How much frustration a ferromagnet on the frustrated bilayer triangular lattice survives, J = (J₁, −1, −1)

Spins 1/2 sit on the infinite frustrated bilayer triangular lattice. Its 2D cell has two sites (A1, A2), and A1(1,0) is A1 shifted by (1,0) cells. Each cell's 13 bonds form three symmetry classes:
class 1, J₁ > 0: A1–A1(1,0), A1–A1(0,1), A1–A1(1,−1), A2–A2(1,0), A2–A2(0,1), A2–A2(1,−1) (in a layer, making separate nets)
class 2, J₂ = −1: A1–A2 (rungs, making dimers)
class 3, J₃ = −1: A1–A2(1,0), A1–A2(−1,0), A1–A2(0,1), A1–A2(0,−1), A1–A2(1,−1), A1–A2(−1,1) (diagonals between the layers, making a connected net)
H = Σ J Sᵢ·Sⱼ counts each bond once, with ħ = 1. Bound J₁*, the largest J₁ at which the fully polarized state is a ground state.

Bounds, including the single magnon's threshold, are rounded outwards (lower ones down, upper ones up). Gaps and percentages come from the printed bounds, but the figure after “at least” is the exact difference, rounded down.

Let p₁, p₂, p₃ average the singlet projector Π = 1/4 − S·S by class. A cell's energy exceeds the polarized state's by −6J₁p₁ + p₂ + 6p₃. Three spins obey aΠ₁₂ + bΠ₂₃ ≥ Π₁₃/(1/a + 1/b) for a, b > 0, like conductances in series. The path A1–A2(1,−1)–A1(1,0) spans a class-1 bond. Sharing each ferromagnetic coupling among that path's symmetry copies gives 1/2 to each of its two class-3 bonds. So J₁* ≥ 1/(2 × 2) = 1/4.

To test a magnon, tilt the spins by small angles proportional to u = −1, 1 on A1, A2, changing sign with each step along the second axis. A bond's Π is then proportional to (Δu)², and by class Σ(Δu)² is 4 × 2² = 16, 4 and 2 × 2² = 8. So J₁* ≤ (4 + 8)/16 = 3/4 = 0.75.

Each of these optimized states lies below the polarized one for J₁ over its entry, by interval arithmetic.
state | J₁* ≤
one magnon, with Bloch phases (120°, −120°) per cell | 0.556
six unentangled spins, repeated by (1,1) (1,−2), with p₁ = 0.38 | 0.556
one 16-site and one 2-site cluster, repeated by (3,0) (0,3), with p₁ = 0.39 | 0.521
one 12-site cluster joined by three 4-site gates, repeated by (3,−3) (1,1), with p₁ = 0.40 | 0.517
A search for compact bound states of two, three or four magnons found none that beats one magnon.

Spread the coefficients of −6J₁p₁ + p₂ + 6p₃ over a cluster to make an operator W, perhaps with added terms whose weights cancel over equivalent places. If W ≥ 0, then summing its symmetry copies shows that no state lies below the polarized one, so J₁* ≥ J₁. Here are six of 50 clusters tried with tuned weights, each the best trade-off of bound and simplicity in its size range, except III, picked as a weaker contrast:
I, a 5-site simplex: A1, A2, A1(1,0), A2(1,0), A2(0,1)
II, a tetrahedron with four of its 16 neighbours: A1, A2, A1(1,0), A2(1,0), A1(0,1), A2(0,1), A1(1,−1), A2(1,−1)
III, A1 with seven of its 13 neighbours: A1, A2, A1(1,0), A1(−1,0), A1(0,1), A1(0,−1), A1(1,−1), A1(−1,1)
IV, A1 with ten of its 13 neighbours: A1, A1(−1,0), A2, A2(−1,0), A1(0,−1), A1(−1,1), A2(0,−1), A2(−1,1), A1(1,0), A1(0,1), A1(1,−1)
V, A1 with twelve of its 13 neighbours: A1, A1(−1,0), A2, A2(−1,0), A1(0,−1), A1(−1,1), A2(0,−1), A2(−1,1), A1(1,0), A1(0,1), A1(1,−1), A2(0,1), A2(1,−1)
VI, a class-2 bond with its twelve neighbours: A1, A2, A1(1,0), A1(−1,0), A1(0,1), A1(0,−1), A2(1,0), A2(−1,0), A2(0,1), A2(0,−1), A1(1,−1), A1(−1,1), A2(1,−1), A2(−1,1)
The table has the best J₁ at which a search by Newton's method certified each, to 0.001, with the number of free weights in brackets.
cluster | sites | equal weights | tuned weights | added pair terms | added four-site terms | gap relative to 0.517 | seconds
I | 5 | 0.353 | 0.412 (3) | none free | 0.429 (4) | 17% | 0.2
II | 8 | 0.379 | 0.461 (3) | none free | 0.465 (12) | 10% | 1
III | 8 | 0.285 | 0.357 (1) | none free | none free | 31% | 0.7
IV | 11 | 0.282 | 0.471 (19) | 0.473 (27) | not run | 8.5% | 5
V | 13 | 0.419 | 0.481 (25) | 0.482 (39) | not run | 6.8% | 19
VI | 14 | 0.420 | 0.484 (3) | none free | not run | 6.4% | 4

At J₁ = 0.48, number the sites of VI from 1 to 14 and share out these weights evenly:
Π, class 1, total −2.88: −1.9 over 1–3, 1–4, 1–5, 1–6, 1–11, 1–12, 2–7, 2–8, 2–9, 2–10, 2–13, 2–14; −0.98 over 3–5, 3–11, 4–6, 4–12, 5–12, 6–11, 7–9, 7–13, 8–10, 8–14, 9–14, 10–13
Π, class 2, total 1: 0.4 over 1–2; 0.6 over 3–7, 4–8, 5–9, 6–10, 11–13, 12–14
Π, class 3, total 6: 4.1 over 1–7, 1–8, 1–9, 1–10, 1–13, 1–14, 2–3, 2–4, 2–5, 2–6, 2–11, 2–12; 1.9 over 3–9, 3–13, 4–10, 4–14, 5–7, 5–14, 6–8, 6–13, 7–11, 8–12, 9–12, 10–11
Interval Cholesky factorization proves W ≥ 0.010 outside the polarized multiplet, where it vanishes, so J₁* ≥ 0.48. The table's 0.484 comes from a separate certificate at that J₁, with the weights tuned to seven decimals.

The best lower bound is the table's entry for VI with tuned weights, whose certificate isn't printed. So 0.484 ≤ J₁* ≤ 0.517. Cluster VI closes 88% of the distance from 0.25 to 0.517. The softest single magnon found would put the threshold at 0.556, which the state of one 12-site cluster joined by three 4-site gates proves too high by at least 0.038.